The transverse-field Ising model on a square antiprism, at Γ = 2

With Pauli matrices on 8 sites, H = C − Γ Σ Xᵢ and C = Σ J ZᵢZⱼ over 16 bonds:
J = 1 on 1–2, 1–4, 1–5, 1–6, 2–3, 2–6, 2–7, 3–4, 3–7, 3–8, 4–5, 4–8, 5–6, 5–8, 6–7, 7–8
Bound the lowest energy E₀.

Bounds are rounded outwards (lower ones down, upper ones up), and the values g(b) are rounded down before they are summed. Errors come from the printed bounds.

C is least, −8, in 4 configurations, such as {1,3,5,7} down, which frustrates 1–5, 2–6, 3–7, 4–8. So −8 − 8×2 = −24 ≤ E₀ ≤ −16, the energy with every X = 1. Give each site half of its bonds' energy, of size at most ½Σ|J|. Xᵢ anticommutes with that, so E₀ ≥ −8×√(2² + 2²) ≥ −22.628. That ignores frustration. Sharing out only 0.6C, and bounding the rest by C's minimum, E₀ ≥ −0.4×8 − 8×√(2² + 1.2²) ≥ −21.860.

No off-diagonal element is positive, so E₀ ≥ min Hψ/ψ over configurations, for any ψ > 0 (Barta). Take ψ = r^(C/2) with r = 0.824. If flipping site i raises C by 2bᵢ, then Hψ/ψ = Σ g(bᵢ) with g(b) = −b/2 − 2×0.824ᵇ, which is at least −2.923 at b = 4, −2.358 at 2, −2 at 0, −1.946 at −2, −2.339 at −4. The worst configuration at each value of C:
C | configurations | down spins of the worst | Hψ/ψ
−8 | 4 | {1,3,5,7} | 8g(2) ≥ −18.864
−4 | 88 | {1,3,5} | g(4) + 3g(2) + 3g(0) + g(−2) ≥ −17.943
0 | 90 | {1,3} | 2g(4) + 2g(0) + 4g(−2) ≥ −17.63
4 | 56 | {1,5} | 2g(2) + 2g(0) + 2g(−2) + 2g(−4) ≥ −17.286
8 | 16 | {1} | g(4) + 4g(−2) + 3g(−4) ≥ −17.724
16 | 2 | {} | 8g(−4) ≥ −18.712
So Barta's bound is E₀ ≥ −18.864.

The eigenvector certifies −17.52968 ≤ E₀ ≤ −17.52967. It has mean X ≈ 0.92, and weight ≈ 0.086 on the 4 minima of C. Optimized Barta and Rayleigh bounds, with sizes counted after symmetry, and errors from that upper end relative to the 1.52967 that it gains below −16:
  log ψ ∝ C (1 parameter): −18.843 (86%) and −17.501 (1.9%)
  a weight per bond (2 parameters): −18.243 (47%) and −17.513 (1.1%)
  + ZᵢZⱼ at distance 2 (4 parameters): −17.691 (11%) and −17.52892 (0.049%)
  + any function of each bᵢ (6 parameters): −17.565 (2.3%) and −17.52957 (<0.01%)
Minimizing ⟨H⟩ subject only to ⟨O†O⟩ ≥ 0 needs no enumeration. It gives −17.611 (5.3%; 13 moments) with O spanned by 1 and single Paulis, −17.611 (5.3%; 27 moments) with bond ZZ too and −17.5327 (0.20%; 150 moments, 0.5 s) with all bond strings.

The two simple lower bounds at other fields, each retuned, with wC shared out among the sites and the rest bounded by C's minimum:
Γ | w | anticommutation ≥ | r | Barta ≥ | E₀ ≤
0.25 | 0.05 | −9.76 | 0.535 | −8.58 | −8.12
1 | 0.3 | −14.93 | 0.73 | −12.27 | −10.65
3 | 0.85 | −28.79 | 0.869 | −26.13 | −25.09
10 | 1 | −81.59 | 0.9536 | −80.75 | −80.37